Spin-3/2 Ising model on the trillium lattice, with J₁, J₂, h and D

The infinite trillium lattice has sites (2,1,−1), (0,0,0), (−1,2,1), (1,−1,2), repeated with periods (4,0,0), (0,4,0) and (0,0,4), with metric R² = x² + y² + z². Each site has a doubled spin S = ±1 or ±3, and H = Σ J SᵢSⱼ + Σ D Sᵢ² − Σ h Sᵢ, counting each pair once, with couplings labelled by symmetry class.

class | R² | example | pairs per site
1 | 6 | (2,1,−1) to (0,0,0) | 3
2 | 14 | (0,0,0) to (3,2,1) | 6

Bound the ground-state energy per site, E₀, for (J₁, J₂, h, D) = (4, 1, 14, 9), (6, −2, 3, 13), (3, 1, 77, 1) and (3, 1, 23, 5).

With spatial averages M = ⟨S⟩, Q = ⟨S²⟩ and C = ⟨SᵢSⱼ⟩, the energy per site is E = 3J₁C₁ + 6J₂C₂ − hM + DQ. An inequality that holds in every state of a small cluster can be averaged over all the cluster's symmetry images. That makes it a linear constraint on these moments in any configuration, periodic or not. Below, a, b, c, … are the values on a cluster's sites, in order, and brackets give the classes of their pairs. Each step adds a constraint that the last optimum violates, and minimizes E again. The steps were picked from a wider search, with the final certificate known.

For (4, 1, 14, 9), E = −14M + 9Q + 12C₁ + 6C₂. Term by term, E ≥ −195 at the moments (M, Q, C₁, C₂) = (3, 1, −9, −9).
On the site a (0,0,0), ⟨(a−2)²⟩ = 4 − 4M + Q ≥ 1, as the sum is odd, so L₁ = 3 − 4M + Q ≥ 0. It was −8 at the last optimum; now linear programming gives E ≥ −167 at (1, 1, −9, −9).
On (2,1,−1), (0,0,0) [in class 1], (a+b−1)² ≥ 1 gives L₂ = −2M + Q + C₁ ≥ 0. It was −10; now E ≥ −93 at (−3, 3, −9, −9).
On (0,0,0), (3,2,1) [in class 2], (a+b+1)² ≥ 1 gives L₃ = 2M + Q + C₂ ≥ 0. It was −12; now E ≥ −81 at (0, 9, −9, −9).
On the equilateral triangle a (−2,1,−1), b (0,0,0), c (−1,2,1) [all pairs in class 1], (a+b+c−2)² ≥ 1 gives L₄ = 1 − 4M + Q + 2C₁ ≥ 0. It was −8; now E ≥ −33 at (0, 9, −5, −9).
On (1,3,−2), (0,0,0), (3,2,1) [all pairs in class 2], (a+b+c−2)² ≥ 1 gives L₅ = 1 − 4M + Q + 2C₂ ≥ 0. It was −8; now E ≥ −31 at (−1, 9, −7, −7).
On the sites of L₄, (a+b+c)² ≥ 1 gives L₆ = −1 + 3Q + 6C₁ ≥ 0. It was −16; now E ≥ −5/3 at (1/3, 1, −1/3, −1/3).
On the tetrahedron a (0,0,0), b (3,2,1), c (1,3,2), d (2,1,3) [bc, bd, cd in class 1; ab, ac, ad in 2], ⟨(a+b+c+d−1)²⟩ = 1 − 8M + 4Q + 6C₁ + 6C₂ ≥ 1, so L₇ = −4M + 2Q + 3C₁ + 3C₂ ≥ 0. It was −4/3; now E ≥ 1 at (1/3, 1, −1/3, 1/9).
The certificate is E − 1 = (3/2)L₄ + (1/2)L₆ + 2L₇ + 2(−1 + Q), in which no term is negative. From above, a search of periodic cells suggests S = −1 where z ≡ 0 mod 3; otherwise S = +1 (12-site cell). Per cell SᵢSⱼ sums to −12 over 36 and 8 over 72 pairs, which matches the optimum, so E₀ = 1.
Relative to the ordering energy (a uniformly random configuration’s energy minus this one’s), 45 − 1 = 44, the gap went 445%, 382%, 214%, 186%, 77%, 73%, 6.1%, 0, and dropping one constraint reopens it to 31% (L₆) or 6.1% (L₇). Dropping just L₄ costs nothing. For general couplings the multipliers are (h − 8J₂)/4 on L₄, (6J₁ − 4J₂ − h)/12 on L₆, 2J₂ on L₇ and (2D − 3J₁ − 2J₂)/2 on (−1 + Q). Varying D alone, the proof holds for D ≥ 7.

For (6, −2, 3, 13), E = −3M + 13Q + 18C₁ − 12C₂. With L₁ to L₇, E ≥ −102 at (1/3, 1, −1/3, 9).
On the sites of L₃, (b−a+1)² ≥ 1 gives L₈ = Q − C₂ ≥ 0. It was −8; now E ≥ −70 at (1/3, 9, −13/3, 9).
On the sites of L₇, ⟨(b+c+d−a+1)²⟩ = 1 + 4M + 4Q + 6C₁ − 6C₂ ≥ 1, so L₉ = 2M + 2Q + 3C₁ − 3C₂ ≥ 0. It was −64/3; now E ≥ −2/3 at (1/3, 1, −1/3, 5/9).
On the sites of L₇, ⟨(b+c+d−a−1)²⟩ = 1 − 4M + 4Q + 6C₁ − 6C₂ ≥ 1, so L₁₀ = −2M + 2Q + 3C₁ − 3C₂ ≥ 0. It was −4/3; now E ≥ 3 at (0, 1, −1/3, 1/3).
The certificate is E − 3 = L₆ + (5/4)L₉ + (11/4)L₁₀ + 2(−1 + Q). Take S = −1 where 2x + y + z ≡ 0, 5, 7 mod 8; otherwise S = +1 (8-site cell). Per cell SᵢSⱼ sums to −8 over 24 and 16 over 48 pairs, which matches the optimum, so E₀ = 3.
Relative to the ordering energy, 65 − 3 = 62, the gap went 169%, 118%, 5.9%, 0, and dropping one constraint reopens it to 3.2% (L₆), 17% (L₉) or 5.9% (L₁₀). As M = (1/4)L₉ − (1/4)L₁₀, any configuration within ε of E₀ has −(1/11)ε ≤ M ≤ (1/5)ε.

For (3, 1, 77, 1), E = −77M + Q + 9C₁ + 6C₂. With L₁ to L₁₀, E ≥ −207 at (3, 9, 1, 1).
On the sites of L₂, (a+b−3)² ≥ 1 gives L₁₁ = 4 − 6M + Q + C₁ ≥ 0. It was −4; now E ≥ −171 at (3, 9, 5, 1).
On the sites of L₃, (a+b−3)² ≥ 1 gives L₁₂ = 4 − 6M + Q + C₂ ≥ 0. It was −4; now E ≥ −160 at (2, 9, −1, −1).
On the sites of L₂, −3a − 3b + ab ≥ −9 in all 4² states, so L₁₃ = 9 − 6M + C₁ ≥ 0. It was −4; now E ≥ −124 at (2, 9, 3, −1).
On the sites of L₃, −3a − 3b + ab ≥ −9 in all 4² states, so L₁₄ = 9 − 6M + C₂ ≥ 0. It was −4; now E ≥ −447/4 at (5/4, 7, −3/2, −3/2).
On the sites of L₇, ⟨(a+b+c+d−5)²⟩ = 25 − 40M + 4Q + 6C₁ + 6C₂ ≥ 1, so L₁₅ = 12 − 20M + 2Q + 3C₁ + 3C₂ ≥ 0. It was −8; now E ≥ −213/2 at (3/2, 9, 0, 0).
The certificate is E + 213/2 = (105/16)L₁₃ + (57/16)L₁₄ + (13/16)L₁₅ + (5/8)(9 − Q). Take S = −3 where x ≡ 1 mod 4; otherwise S = +3 (4-site cell). Per cell SᵢSⱼ sums to 0 over 12 and 0 over 24 pairs, which matches the optimum, so E₀ = −213/2.
Relative to the ordering energy, 5 + 213/2 = 223/2, the gap went 90%, 58%, 48%, 16%, 4.7%, 0, and dropping one constraint reopens it to 24% (L₁₃), 13% (L₁₄) or 4.7% (L₁₅). As C₁ = −(1/8)L₁₃ − (9/8)L₁₄ + (3/8)L₁₅ + (3/4)(9 − Q), any configuration within ε of E₀ has −(6/19)ε ≤ C₁ ≤ (6/5)ε.

For (3, 1, 23, 5), E = −23M + 5Q + 9C₁ + 6C₂. With L₁ to L₁₅, E ≥ −51/4 at (3/4, 9, −7/2, −3/2).
On the sites of L₇, ⟨(a+b+c+d−3)²⟩ = 9 − 24M + 4Q + 6C₁ + 6C₂ ≥ 1, so L₁₆ = 4 − 12M + 2Q + 3C₁ + 3C₂ ≥ 0. It was −2; now E ≥ −21/2 at (1/2, 9, −4, −4/3).
On the tetrahedron a (0,0,0), b (3,2,1), c (1,3,2), d (2,1,3), add these lines, whose means follow the arrows:
  −8a − 12(b + c + d) → −44M
  3(b² + c² + d²) + a² → 10Q
  6(bc + bd + cd) → 18C₁
  4(ab + ac + ad) → 12C₂
Over 4⁴ states the least sum is −12, so L₁₇ = 6 − 22M + 5Q + 9C₁ + 6C₂ ≥ 0. It was −4; now E ≥ −7 at (1, 9, −3, −1/3).
On the sites of L₇, ⟨(a+2b+2c+2d−6)²⟩ = 36 − 84M + 13Q + 24C₁ + 12C₂ ≥ 1, so L₁₈ = 35 − 84M + 13Q + 24C₁ + 12C₂ ≥ 0. It was −8; now E ≥ −75/11 at (9/11, 9, −95/33, −13/11).
On a cluster of 7 sites, optimized weights (not listed), checked on all 4⁷ states, give L₁₉ = 75 − 146M + 20Q + 39C₁ + 24C₂ ≥ 0. It was −56/11; now E ≥ −88/13 at (10/13, 89/13, −83/39, −9/13).
The certificate is E + 88/13 = (3/52)L₁₆ + (95/104)L₁₇ + (1/104)L₁₈ + (1/104)L₁₉. Take S = −1 where x ≡ 0 mod 4; otherwise S = +1 (4-site cell). Per cell SᵢSⱼ sums to 0 over 12 and 0 over 24 pairs, and the moments are (1/2, 1, 0, 0), so −88/13 ≤ E₀ ≤ −13/2. The gap, (1/104)·6 + (1/104)·22 = 7/26, comes from L₁₈ = 6 and L₁₉ = 22. The search did not close it.
Relative to the ordering energy, 25 + 13/2 = 63/2, the gap went 20%, 13%, 1.6%, 1.0%, 0.85%, and dropping one constraint widens it to 1.1% (L₁₆), 11% (L₁₇), 0.92% (L₁₈) or 1.0% (L₁₉).

The searches whose results were kept took 0.5 s.